Cutting planes from counting electrons and coupling spins: 6 electrons in 6 orbitals of AlAs at 4.10 Å

AlAs, with its nuclei 4.10 Å apart along z. We keep 6 electrons in 6 localized ROHF/def2-TZVP orbitals of the triplet, and freeze the other 40. Filled in the mean field: 1 = s(Al), 2 = px(As). Half filled: 3 = σ(Al–As), 4 = py(As). Empty: 5 = px(Al), 6 = py(Al).

H = Σ h_pq E_pq + ½ Σ (pq|rs)(E_pq E_rs − δ_qr E_ps), where E_pq = a_p†a_q + b_p†b_q, and a and b annihilate up and down electrons. Our bounds are for this finite model, defined by these rounded integrals, with h_pq = h_qp, (pq|rs) = (qp|rs) = (rs|pq) and all others zero. All energies are in millihartree.
h11 = −1400, h22 = −1380, h33 = −1297, h44 = −1388, h55 = −1140, h66 = −1140, h13 = −76, h25 = 17, h46 = 9
(11|11) = 359, (11|22) = 124, (11|33) = 238, (11|44) = 124, (11|55) = 316, (11|66) = 317, (22|22) = 367, (22|33) = 212, (22|44) = 331, (22|55) = 125, (22|66) = 123, (33|33) = 249, (33|44) = 213, (33|55) = 216, (33|66) = 216, (44|44) = 380, (44|55) = 123, (44|66) = 124, (55|55) = 310, (55|66) = 276, (66|66) = 311
(13|13) = 38, (15|15) = 68, (16|16) = 68, (23|23) = 8, (24|24) = 21, (25|25) = 3, (34|34) = 9, (35|35) = 10, (36|36) = 10, (46|46) = 1, (56|56) = 18
(11|13) = −13, (11|25) = 13, (11|46) = 8, (22|13) = 23, (22|25) = −21, (22|46) = −12, (33|13) = 20, (33|46) = 1, (44|13) = 23, (44|25) = −18, (44|46) = −15, (55|13) = −5, (55|25) = 13, (55|46) = 7, (66|13) = −5, (66|25) = 11, (66|46) = 8
(12|15) = 4, (12|23) = 1, (12|35) = 1, (13|25) = −1, (14|16) = 3, (14|34) = 1, (14|36) = 1, (15|23) = 3, (15|35) = −2, (16|34) = 3, (16|36) = −2, (23|35) = 1, (24|26) = −1, (24|45) = −2, (24|56) = 1, (25|46) = 2, (26|56) = 1, (34|36) = 1, (45|56) = 1

How far can a lower bound on the energy E of the lowest triplet be raised by linear inequalities that can be derived by hand, with no new matrix conditions? The variational 2-RDM (two-electron reduced density matrix) lower bound, or bootstrap, is a semidefinite program. Its unknowns are the one- and two-body moments (expectation values), and it minimizes ⟨H⟩ under conditions that the true state meets. The moments that it finds, the minimizer, need not be those of any state. They can be taken real, and averaged over spin rotations and the changes of orbitals' signs that leave H unchanged. For an open shell, averaging over rotations makes the program smaller but the bound weaker. We start with the sum rules ⟨N⟩ = 6, ⟨E_pq N⟩ = 6⟨E_pq⟩ and ⟨S²⟩ = 2, and with ⟨O†O⟩ ≥ 0 for every O that removes two electrons (the P condition), adds two (Q) or moves one (G). At each step we try several further conditions, and keep the cheapest that gains at least nine tenths as much as the best.

For orbital 1, say, α1 = a1†a1, β1 = b1†b1, α1′ = 1 − α1, n1 = E11, m1 = 2 − n1, q1 = n1 − 1, S1 is its spin, and z1, s1 and d1 project on zero, single and double occupation. A configuration lists the number of electrons in each orbital. The upper bound comes from a truncated configuration-interaction (CI) trial state, here CI in the configurations 221100, 021102, 021120, 211110, 120120 and 120102, at −5095.128. Its main configurations, with their weights rounded down, are 221100 96.1%, 021120 1.8%, 021102 1.8%, 211110 0.02%, 120120 0.02%, 120102 0.02%. We build several such states with the help of full CI, which is affordable here, and pick one with a small error. Full CI also guides the search, by showing how much is left to gain. Numbers are computed in floating point unless they are called proved. Proved bounds are rounded outwards. Unproved energies and gains can be off by 1 in their last digit, as we round them so that they add up. Working uses the printed numbers, an expectation value given without working uses the unrounded moments, and a 0 may be a small number rounded.

Step 1. P, Q and G give −5105.209, which leaves a gap of 10.081. We show a few of the moments, rounded, in units of 10⁻⁴. We mostly pick ones that differ a lot from the trial state's, or that a test below depends on.
moment | meaning | trial state | minimizer
m2 | holes in px(As) | 3 | 3904
s4 | py(As) singly occupied | 10000 | 7904
z1 | s(Al) empty | 376 | 581
m2q4 | holes in px(As) times excess electrons in py(As) | 0 | 2714
S2·S3 | spin correlation of px(As) and σ(Al–As) | 1 | 811
S3·S5 | spin correlation of σ(Al–As) and px(Al) | 0 | 340
E61² | a pair from s(Al) to py(Al) | −2690 | −3267
Against the trial state, the minimizer changes the terms of H that move no electrons by +4.84. Among the others, it saves most on moving a pair from s(Al) to py(Al) (−3.93), then an electron from px(As) to px(Al) (−3.86), then a pair from s(Al) to px(Al) (−3.52).

To find the numbered tests, we scan thousands of simple inequalities at the minimizer, and pick a few that it breaks, favouring short ones with a large estimated gain.

(1) While σ(Al–As) holds one electron, the other orbitals have spin ½ or 3/2, to make 1 in all. Then S3·S = ½(S² + S3² − (S − S3)²) is 1 or −½. So S3·S ≤ s3.
⟨S3·S⟩ = ⟨¾ s3 + S1·S3 + S2·S3 + S3·S4 + S3·S5 + S3·S6⟩ = ¾(9689) + 186 + 811 + 1896 + 340 + 251 ≈ 10751
⟨s3 − S3·S⟩ = 9689 − 10751 = −1062, which is impossible. The trial state gives 0.9.

(2) W = S1·S2 − 3 S1·S3 vanishes unless s(Al) has an unpaired electron. If only orbital 2 has one too, W ≥ −¾, and if only 3 has, W ≥ −¾. If both have, W is −½ in the quartet and ½ ± ½√13 in the doublets. So, rounding down, W ≥ −(11/8) s1.
⟨(11/8) s1 + S1·S2 − 3 S1·S3⟩ = (11/8)(51) + (−172) − 3(186) ≈ −660, which is impossible. The trial state gives 6.4.

(3) X = m2 − q4, or 3 less the electrons in px(As) and py(As), takes integer values, so X² ≥ X.
⟨X⟩ = ⟨m2 − q4⟩ = 3904 − 2080 = 1824
⟨X²⟩ = ⟨1 + m2 + 2 z2 − s4 − 2 m2q4⟩ = 10000 + 3904 + 2(33) − 7904 − 2(2714) = 638
⟨½X(X − 1)⟩ = ½(638) − ½(1824) = −593, which is impossible. The trial state gives 0.

A triangle inequality says that the probabilities of an occupation pattern on three spin orbitals and of its opposite have a nonnegative sum.
A condition's cost is its number of Lagrange multipliers: one for an equation or inequality, and r(r + 1)/2 for each spin block with r rows, which makes 2034 for P, Q and G. Its gain is the rise in the bound when we add it and solve again.
condition | cost | gain
(1) alone | 1 | 1.271
(2) alone | 1 | 0.577
(3) alone | 1 | 1.769
(1) for every choice of orbitals | 6 | 1.377
(3) for every choice of orbitals | 15 | 1.790
(2) for every choice of orbitals | 120 | 1.964
all triangle inequalities | 440 | 3.070
We keep all triangle inequalities, and the gap falls to 7.011.

Step 2.
moment | meaning | trial state | minimizer
m2 | holes in px(As) | 3 | 3535
s4 | py(As) singly occupied | 10000 | 8143
z1 | s(Al) empty | 376 | 528
m2q4 | holes in px(As) times excess electrons in py(As) | 0 | 2495
E51² | a pair from s(Al) to px(Al) | −2692 | −3150

(4) X = α4 + β4 − α2′ − β2′ − β6 takes integer values, so X(X − 1) ≥ 0.
⟨½X(X − 1)⟩ = ⟨α2′ + β2′ + β6 + α2′β2′ − α2′α4 − β2′α4 − α2′β4 − β2′β4 + α2′β6 + β2′β6 + α4β4 − α4β6 − β4β6⟩ = 1767 + 1767 + 614 + 25 − 1431 − 1584 − 1584 − 1431 + 90 + 209 + 1842 − 563 − 244 = −523, which is impossible. The trial state gives 0.

(5) The spin of px(Al) can couple to s(Al) only while that holds one electron, and S1·S5 is −¾ in a singlet and ¼ in a triplet. So S1·S5 ≤ ¼ s1.
⟨¼ s1 − S1·S5⟩ = ¼(99) − 74 ≈ −49, which is impossible. The trial state gives 1.2.

(6) X = m2 + n6 − m1 − q4 takes integer values, so X² ≥ X.
⟨X⟩ = ⟨m2 + n6 − m1 − q4⟩ = 3535 + 1227 − 1155 − 1827 = 1780
⟨X²⟩ = ⟨1 + m1 + m2 + n6 + 2 z1 + 2 z2 − s4 + 2 d6 − 2 m1m2 + 2 m1q4 − 2 m1n6 − 2 m2q4 + 2 m2n6 − 2 q4n6⟩ = 10000 + 1155 + 3535 + 1227 + 2(528) + 2(25) − 8143 + 2(254) − 2(1204) + 2(792) − 2(1339) − 2(2495) + 2(599) − 2(387) = 1320
⟨½X(X − 1)⟩ = ½(1320) − ½(1780) = −230, which is impossible. The trial state gives 567. Mixing in 230/797 ≈ 29% of the trial state would repair it, so alone it can close at most that much of the gap.

condition | cost | gain
(4) alone | 1 | 1.005
(5) alone | 1 | 0.465
(6) alone | 1 | 0.118
(3) for every choice of orbitals | 15 | 2.096
(5) for every choice of orbitals | 30 | 0.647
(4) for every choice of orbitals | 60 | 1.133
(2) for every choice of orbitals | 120 | 0.361
We keep (3) for every choice of orbitals, and the gap falls to 4.915.

Step 3.
moment | meaning | trial state | minimizer
m2 | holes in px(As) | 3 | 1522
s3 | σ(Al–As) singly occupied | 9995 | 8603
z1 | s(Al) empty | 376 | 541
S1·S3 | spin correlation of s(Al) and σ(Al–As) | 0 | 77
E51² | a pair from s(Al) to px(Al) | −2692 | −3139

(7) While s(Al) holds one electron, the other orbitals have spin ½ or 3/2, to make 1 in all. Then S1·S = ½(S² + S1² − (S − S1)²) is 1 or −½. So S1·S ≤ s1.
⟨S1·S⟩ = ⟨¾ s1 + S1·S2 + S1·S3 + S1·S4 + S1·S5 + S1·S6⟩ = ¾(103) + 27 + 77 + (−13) + 77 + 77 ≈ 322
⟨s1 − S1·S⟩ = 103 − 322 = −219, which is impossible. The trial state gives 0.

(8) The spin of py(Al) can couple to s(Al) only while that holds one electron. So S1·S6 ≤ ¼ s1.
⟨¼ s1 − S1·S6⟩ = ¼(103) − 77 ≈ −51, which is impossible. The trial state gives 1.2.

(9) Let T = S1 + S3, the spin of s(Al) and σ(Al–As), and R = S − T. They must couple to spin 1, so T·S = ½(S² + T² − R²) is 0 if T² = 0, and otherwise has these ranges: T² = ¾, −½ to 1; T² = 2, −1 to 2. So 4 T² − 3 T·S ≥ 0.
⟨T²⟩ = ⟨¾ s1 + ¾ s3 + 2 S1·S3⟩ = ¾(103) + ¾(8603) + 2(77) = 6683.5
⟨T·R⟩ = ⟨S1·S2 + S1·S4 + S1·S5 + S1·S6 + S2·S3 + S3·S4 + S3·S5 + S3·S6⟩ = 27 + (−13) + 77 + 77 + 348 + 2211 + 155 + 88 = 2970
With T·S = T² + T·R, ⟨4 T² − 3 T·S⟩ = ⟨T² − 3 T·R⟩ = 6683.5 − 3(2970) = −2226.5, which is impossible. The trial state gives 2.6.

condition | cost | gain
(7) alone | 1 | 0.239
(8) alone | 1 | 0.388
(9) alone | 1 | 0.745
(4) alone | 1 | 0.000
(7), (8) and (9) | 3 | 0.938
(7) for every choice of orbitals | 6 | 1.129
(9) for every choice of orbitals | 15 | 0.883
(8) for every choice of orbitals | 30 | 0.590
(4) for every choice of orbitals | 60 | 0.000
The last addition has cut the gain of (4) from 1.005 to 0.000. We keep (7) for every choice of orbitals, and the gap falls to 3.786.

Step 4.
moment | meaning | trial state | minimizer
m2 | holes in px(As) | 3 | 544
s3 | σ(Al–As) singly occupied | 9995 | 9511
z1 | s(Al) empty | 376 | 496
n5n6 | electrons in px(Al) times electrons in py(Al) | 0 | 448
E31 | an electron from s(Al) to σ(Al–As) | 42 | 460
Against the trial state, the minimizer changes the terms of H that move no electrons by +8.54. Among the others, it saves most on moving an electron from s(Al) to σ(Al–As) (−2.65), then a pair from s(Al) to px(Al) (−2.41), then a pair from s(Al) to py(Al) (−2.35).

(10) W = S1·S2 − 2 S1·S6 vanishes unless s(Al) has an unpaired electron. If only orbital 2 has one too, W ≥ −¾, and if only 6 has, W ≥ −½. If both have, W is −¼ in the quartet and ¼ ± ½√7 in the doublets. So, rounding down, W ≥ −(9/8) s1.
⟨(9/8) s1 + S1·S2 − 2 S1·S6⟩ = (9/8)(63) + (−47) − 2(47) ≈ −70, which is impossible. The trial state gives 5.3.

(11) The spin of s(Al) can't pair fully with px(As) and py(As) at once. They have spin j ≤ 1, and its product with a spin ½ is at least −(j + 1)/2. So S1·(S2 + S4) ≥ −s1.
⟨s1 + S1·S2 + S1·S4⟩ = 63 + (−47) + (−47) = −31, which is impossible. The trial state gives 5.9. So alone it can close at most 31/36.9 ≈ 84% of the gap.

(12) An orbital that is empty or doubly occupied acts as a spin ½ (Anderson's pseudospin), which adding a pair flips. W = ¼[(n5 − 1)(n6 − 1) + (E56² + E65²)] is a product of the pseudospins of px(Al) and py(Al). It is ¼ or −¾ if neither is singly occupied, and otherwise 0. So W ≤ ¼(1 − s5).
⟨¼(1 − s5) − W⟩ = ⟨¼ n6 + ½ d5 − ¼ n5n6 − ½ E65²⟩ = ¼(834) + ½(252) − ¼(448) − ½(492) = −23.5, which is impossible. The trial state gives 0.

condition | cost | gain
(10) alone | 1 | 0.094
(11) alone | 1 | 0.033
(12) alone | 1 | 0.011
(9) alone | 1 | 0.000
(10), (11) and (12) | 3 | 0.104
(9) for every choice of orbitals | 15 | 0.045
(12) for every choice of orbitals | 30 | 0.017
(11) for every choice of orbitals | 60 | 0.033
(10) for every choice of orbitals | 120 | 0.168
We keep (10) for every choice of orbitals, and the gap falls to 3.618.

Step 5.
moment | meaning | trial state | minimizer
m2 | holes in px(As) | 3 | 559
s3 | σ(Al–As) singly occupied | 9995 | 9561
z1 | s(Al) empty | 376 | 486
S1·S6 | spin correlation of s(Al) and py(Al) | 0 | 23
E31 | an electron from s(Al) to σ(Al–As) | 42 | 482

(13) W = S1·S2 − 3 S1·S6 vanishes unless s(Al) has an unpaired electron. If only orbital 2 has one too, W ≥ −¾, and if only 6 has, W ≥ −¾. If both have, W is −½ in the quartet and ½ ± ½√13 in the doublets. So, rounding down, W ≥ −(11/8) s1.
⟨(11/8) s1 + S1·S2 − 3 S1·S6⟩ = (11/8)(51) + (−11) − 3(23) ≈ −9.9, which is impossible. The trial state gives 6.4. So alone it can close at most 9.9/16.3 ≈ 61% of the gap.

condition | cost | gain
(13) alone | 1 | 0.015
(9) for every choice of orbitals | 15 | 0.041
(11) for every choice of orbitals | 60 | 0.000
(13) for every choice of orbitals | 120 | 0.029
We keep (9) for every choice of orbitals, and the gap falls to 3.577.

Erdahl's T1 condition is ⟨O†O + OO†⟩ ≥ 0 for any sum O of products of three annihilators. The three-body terms cancel. T2 is like T1, but for products of a creator followed by two annihilators. T2′ extends T2 by letting each of its two squares add its own single annihilators, on any of the same orbitals, to O.
These five additions cost 596, and close 65% of the gap. Leaving out each addition in turn would lose 1.443, 2.212, 0.277, 0.164 and 0.041. For comparison, P, Q and G would leave 3.941 with all of T1 at a cost of 2695, or 2.591 with all of T2′ at a cost of 30201. On top of all of T2′, our inequalities would still gain 2.328, so it doesn't imply them all.

For the member of the multiplet with Sz = S, which S₊ annihilates, instead of the average over rotations, P, Q and G alone would cost 5772 and leave an energy gap of 3.724.

For the conditions that we kept, the Lagrange multipliers write H as a constant plus terms with nonnegative expectation values (a sum-of-squares certificate, too long to print). Rounding them and the trial state, checking in exact arithmetic and rounding the result outwards proves −5098.706 ≤ E ≤ −5095.128.
Evaluating the certificate in the trial state shows where the remaining gap is, rounded so as to add up: 0.331 in P, 1.010 in Q, 2.193 in G, 0.001 in all triangle inequalities, 0.016 in (3) for every choice of orbitals, 0.002 in (7) for every choice of orbitals, 0.023 in (10) for every choice of orbitals and 0.001 in (9) for every choice of orbitals. Full CI gives −5095.274, so 0.146 of the gap is the trial state's own error.